A wire network of eight cells at flux 1/6 per square

1 1 1 ·
2 3 4 ·
3 3 5 5
6 7 5 8

Equal digits mark the unit squares of one cell, and thin wires follow the cells' outlines. With f = 1/6 flux quanta per square, bound the lowest eigenvalue λ of (−i d/ds − a)², where a is the vector potential along a wire and junctions are Kirchhoff. In a superconductor, λ sets the Little–Parks shift of Tc.

Bounds are rounded outwards (lower ones down, upper ones up). Percentages come from the printed bounds.

From the picture's lower left corner, the junctions are at A(0, 3), B(1, 3), C(2, 3), D(3, 3), E(0, 2), F(2, 2), G(3, 2), H(0, 1), I(1, 1), J(2, 1), K(4, 1), L(1, 0), M(2, 0), N(3, 0). A ring of length P whose flux is δ from an integer costs at least (2πδ/P)². Share out each wire's kinetic energy among rings:

cells enclosed | wires | P | flux | level | share | share×level ≥
1 | AB AD BC CD | 8 | 1/2 | π²/64 | 3/10 | 0.0462
2 | AB AE BE | 4 | 1/6 | π²/144 | 3/5 | 0.0411
3 | BC BE CF EH FJ HI IJ | 8 | 1/2 | π²/64 | 1/5 | 0.0308
4 | CD CF DG FG | 4 | 1/6 | π²/144 | 1/2 | 0.0342
5 | FG FJ GK JM KN′ MN | 8 | 1/2 | π²/64 | 3/10 | 0.0462
6 | HI HL IL | 4 | 1/6 | π²/144 | 3/10 | 0.0205
7 | IJ IL JM LM | 4 | 1/6 | π²/144 | 3/10 | 0.0205
8 | KN KN′ | 4 | 1/6 | π²/144 | 7/10 | 0.0479
2, 3 | AB AE BC CF EH FJ HI IJ | 8 | 2/3 | π²/144 | 1/10 | 0.0068
6, 7 | HI HL IJ JM LM | 6 | 1/3 | π²/81 | 1/5 | 0.0243
1, 2, 3, 4, 6 | AD AE DG EH FG FJ HL IJ IL | 14 | 3/2 | π²/196 | 1/5 | 0.0100
3, 4, 5, 7, 8 | BC BE CD DG EH GK HI IL KN LM MN | 14 | 3/2 | π²/196 | 1/5 | 0.0100
1, 2, 3, 4, 5, 6, 7, 8 | AD AE DG EH GK HL KN LM MN | 16 | 7/3 | π²/576 | 1/10 | 0.0017

No wire's shares may exceed 1 in all, and each wire collects share×level from every ring through it. The phase θ is for later.

wire | cells beside it | ℓ | θ = 2πf∫x dy | share used | cost per probability
AB | 1, 2 | 1 | 0 | 1 | 0.0462 + 0.0411 + 0.0068 = 0.0941
AD | 1 | 5 | −π | 3/5 | 0.0462 + 0.0100 + 0.0017 = 0.0579
AE | 2 | 1 | 0 | 1 | 0.0411 + 0.0068 + 0.0100 + 0.0017 = 0.0596
BC | 1, 3 | 1 | 0 | 4/5 | 0.0462 + 0.0308 + 0.0068 + 0.0100 = 0.0938
BE | 2, 3 | 2 | −π/3 | 1 | 0.0411 + 0.0308 + 0.0100 = 0.0819
CD | 1, 4 | 1 | 0 | 1 | 0.0462 + 0.0342 + 0.0100 = 0.0904
CF | 3, 4 | 1 | −2π/3 | 4/5 | 0.0308 + 0.0342 + 0.0068 = 0.0718
DG | 4 | 1 | −π | 1 | 0.0342 + 0.0100 + 0.0100 + 0.0017 = 0.0559
EH | 3 | 1 | 0 | 4/5 | 0.0308 + 0.0068 + 0.0100 + 0.0100 + 0.0017 = 0.0593
FG | 4, 5 | 1 | 0 | 1 | 0.0342 + 0.0462 + 0.0100 = 0.0904
FJ | 3, 5 | 1 | −2π/3 | 4/5 | 0.0308 + 0.0462 + 0.0068 + 0.0100 = 0.0938
GK | 5 | 2 | −4π/3 | 3/5 | 0.0462 + 0.0100 + 0.0017 = 0.0579
HI | 3, 6 | 1 | 0 | 1 | 0.0308 + 0.0205 + 0.0068 + 0.0243 + 0.0100 = 0.0924
HL | 6 | 2 | 0 | 4/5 | 0.0205 + 0.0243 + 0.0100 + 0.0017 = 0.0565
IJ | 3, 7 | 1 | 0 | 1 | 0.0308 + 0.0205 + 0.0068 + 0.0243 + 0.0100 = 0.0924
IL | 6, 7 | 1 | −π/3 | 1 | 0.0205 + 0.0205 + 0.0100 + 0.0100 = 0.0610
JM | 5, 7 | 1 | −2π/3 | 4/5 | 0.0462 + 0.0205 + 0.0243 = 0.0910
KN | 8 | 2 | −4π/3 | 1 | 0.0479 + 0.0100 + 0.0017 = 0.0596
KN′ | 5, 8 | 2 | −π | 1 | 0.0462 + 0.0479 = 0.0941
LM | 7 | 1 | 0 | 4/5 | 0.0205 + 0.0243 + 0.0100 + 0.0017 = 0.0565
MN | 5 | 1 | 0 | 3/5 | 0.0462 + 0.0100 + 0.0017 = 0.0579

The cheapest wire bounds the whole, so λ ≥ 0.0559, set by DG. From above, London's trial state has constant modulus. If its phase winds (0, 0, 1, 0, 1, 0, 0, 0) times around the cells, its loop currents 2πj obey Kirchhoff's equations, with lengths as resistances and winding − flux as the source:

8j₁ − j₂ − j₃ − j₄ = −1/2
−j₁ + 4j₂ − 2j₃ = −1/6
−j₁ − 2j₂ + 8j₃ − j₄ − j₅ − j₆ − j₇ = 1 − 1/2
−j₁ − j₃ + 4j₄ − j₅ = −1/6
−j₃ − j₄ + 8j₅ − j₇ − 2j₈ = 1 − 1/2
−j₃ + 4j₆ − j₇ = −1/6
−j₃ − j₅ − j₆ + 4j₇ = −1/6
−2j₅ + 4j₈ = −1/6

Thus j ≈ (−0.06686, −0.03900, 0.03876, −0.03465, 0.05616, −0.03889, −0.02766, −0.01359), and Σj×(right side) ≈ 0.1065. Times 4π², over the total length 30, this gives λ ≤ 0.1402. The windings (1, 0, 1, 0, 1, 0, 0, 0) give the next-lowest value, 0.1546.

Solving on each wire gives an exact count. The levels below k² number Σ⌊kℓ/π⌋ plus the negative pivots of the Hermitian matrix with diagonal Σ cot kℓ and off-diagonals −Σexp(iθ)/sin kℓ.

Here every kℓ is below π, so only the pivots count.

k | pivots, A to N | count
0.3584 | 5.11, 4.90, 6.35, 3.84, 3.00, 6.25, 2.54, 3.63, 5.77, 4.68, 2.34, 3.18, 2.73, 0.0012 | 0
0.3585 | 5.11, 4.90, 6.35, 3.84, 3.00, 6.25, 2.53, 3.62, 5.76, 4.68, 2.33, 3.18, 2.73, −0.0020 | 1

The count gives 0.128450 ≤ λ ≤ 0.128523. The rings reach 43% of that upper bound, and London's exceeds it by 9.1%.

The three methods at this and other fields:

flux f | rings' bound, best shares | λ | London's bound | windings
1/16 | 0.0278 | 0.0660 to 0.0661 | 0.0685 | (0, 0, 0, 0, 0, 0, 0, 0)
1/8 | 0.0607 | 0.115 to 0.116 | 0.131 | (0, 0, 1, 0, 0, 0, 0, 0)
1/6 | 0.0581 | 0.128450 to 0.128523 | 0.141 | (0, 0, 1, 0, 1, 0, 0, 0)
3/16 | 0.0611 | 0.119 to 0.120 | 0.124 | (1, 0, 1, 0, 1, 0, 0, 0)
1/4 | 0.0449 | 0.102 to 0.103 | 0.121 | (1, 0, 1, 0, 1, 0, 0, 0)
3/8 | 0.0740 | 0.174 to 0.175 | 0.344 | (1, 0, 2, 0, 1, 0, 0, 0)
1/2 | 0.0963 | 0.206 to 0.207 | 0.399 | (2, 0, 2, 0, 2, 1, 0, 0)